A waveguide of width 2 with two bulges

x | 0 | 2 | 4 | 8 | 12 | 18 | 20
ceiling | 2 | 4 | 1 | 1 | 3 | −1 | 0
floor | 0 | 0 | 0 | −1 | 0 | −2 | −2

Two hard walls run straight between these heights, and level beyond them. Bound the eigenvalues λₙ of −∇² below the continuum.

Bounds are rounded outwards (lower ones down, upper ones up), and all levels with the potential V are rounded down. Gaps and percentages come from the printed numbers, and those over 300% keep two significant digits.

The continuum's edge is π²/4 = 2.467401. A cross-section of width w costs at least V = π²/w², so the lowest level of −f″ + Vf is a lower bound. Trial states f(x) times the local transverse ground state instead see W = V + (π²(a² + ab + b²)/3 + (a − b)²/4)/w², where a and b are the floor's and ceiling's slopes. So every level of −f″ + Wf is an upper bound (Born–Huang).

x | w | a, b | Ww²
0 to 2 | 2 to 4 | 0, 1 | 4π²/3 + 1/4 = 13.41
2 to 4 | 4 to 1 | 0, −3/2 | 7π²/4 + 9/16 = 17.83
4 to 8 | 1 to 2 | −1/4, 0 | 49π²/48 + 1/64 = 10.09
8 to 12 | 2 to 3 | 1/4, 1/2 | 55π²/48 + 1/64 = 11.32
12 to 18 | 3 to 1 | −1/3, −2/3 | 34π²/27 + 1/36 = 12.46
18 to 20 | 1 to 2 | 0, 1/2 | 13π²/12 + 1/16 = 10.75

At the energy edge − κ², the solution that decays on the left starts with f′/f = κ. By Sturm, a level lies lower exactly if f has a node or ends with f′/f < −κ. In unit steps, integrate with each step's least V at κ = 1.2, and with its largest W at κ = 0.69. The integration carries unrounded values.

to x | w there | least V | f′/f | largest W | f′/f
1 | 3 | 1.097 | 0.583 | 3.352 | 1.110
2 | 4 | 0.617 | 0.063 | 1.490 | 0.215
3 | 5/2 | 0.617 | −0.387 | 2.853 | 0.764
4 | 1 | 1.579 | 0.122 | 17.834 | 3.978
5 | 5/4 | 6.317 | 2.259 | 10.091 | 2.849
6 | 3/2 | 4.386 | 1.843 | 6.458 | 2.123
7 | 7/4 | 3.223 | 1.498 | 4.485 | 1.599
8 | 2 | 2.467 | 1.224 | 3.295 | 1.181
9 | 9/4 | 1.950 | 0.995 | 2.831 | 0.954
10 | 5/2 | 1.579 | 0.793 | 2.237 | 0.627
11 | 11/4 | 1.305 | 0.607 | 1.812 | 0.262
12 | 3 | 1.097 | 0.423 | 1.497 | −0.254
13 | 8/3 | 1.097 | 0.347 | 1.752 | −0.710
14 | 7/3 | 1.388 | 0.511 | 2.288 | −1.248
15 | 2 | 1.813 | 0.809 | 3.114 | −5.6
16 | 5/3 | 2.467 | 1.158 | 4.484 | node
17 | 4/3 | 3.553 | 1.569 | 7.007 | –
18 | 1 | 5.552 | 2.118 | 12.456 | –
19 | 3/2 | 4.386 | 1.840 | 10.755 | –
20 | 2 | 2.467 | 1.247 | 4.780 | –

The first ends above −1.2 with no node, so no level is below 1.027. The second has a node, so λ₁ ≤ 1.992. These and finer steps give these levels, where with V only the first is a bound:

step | levels with V | with W
1 | 1.157, 1.405, 2.014, 2.334 | 1.989
1/4 | 1.364, 1.493, 2.153 | 1.831, 2.090
1/32 | 1.445, 1.523, 2.198 | 1.792, 1.958

Cutting off a lead 1.5 widths down with a Robin wall of coefficient κ leaves a tail that costs at least its threshold minus κ². So λₙ is at least the smaller of that and the cut region's n-th level, which finite elements bound by Lehmann–Goerisch. The same functions, with tails that decay at the rate κ, give upper bounds. Binding is the edge minus the upper bound.

n | κ | lower | upper | binding/edge | gap/binding
1 | 0.8687 | 1.71259 | 1.71260 | 30.6% | 0.0013%
2 | 0.8584 | 1.73035 | 1.73036 | 29.9% | 0.0014%
3 | 0.08177 | 2.460707 | 2.460709 | 0.27% | 0.030%

Neumann cuts at x = 0 and 20 leave level 4 at or above 3.036, so exactly three levels lie below the edge. Of the binding energies of the first three, in steps of 1/32, V gives 135%, 128% and 4000%, and W gives 89%, 69% and nothing.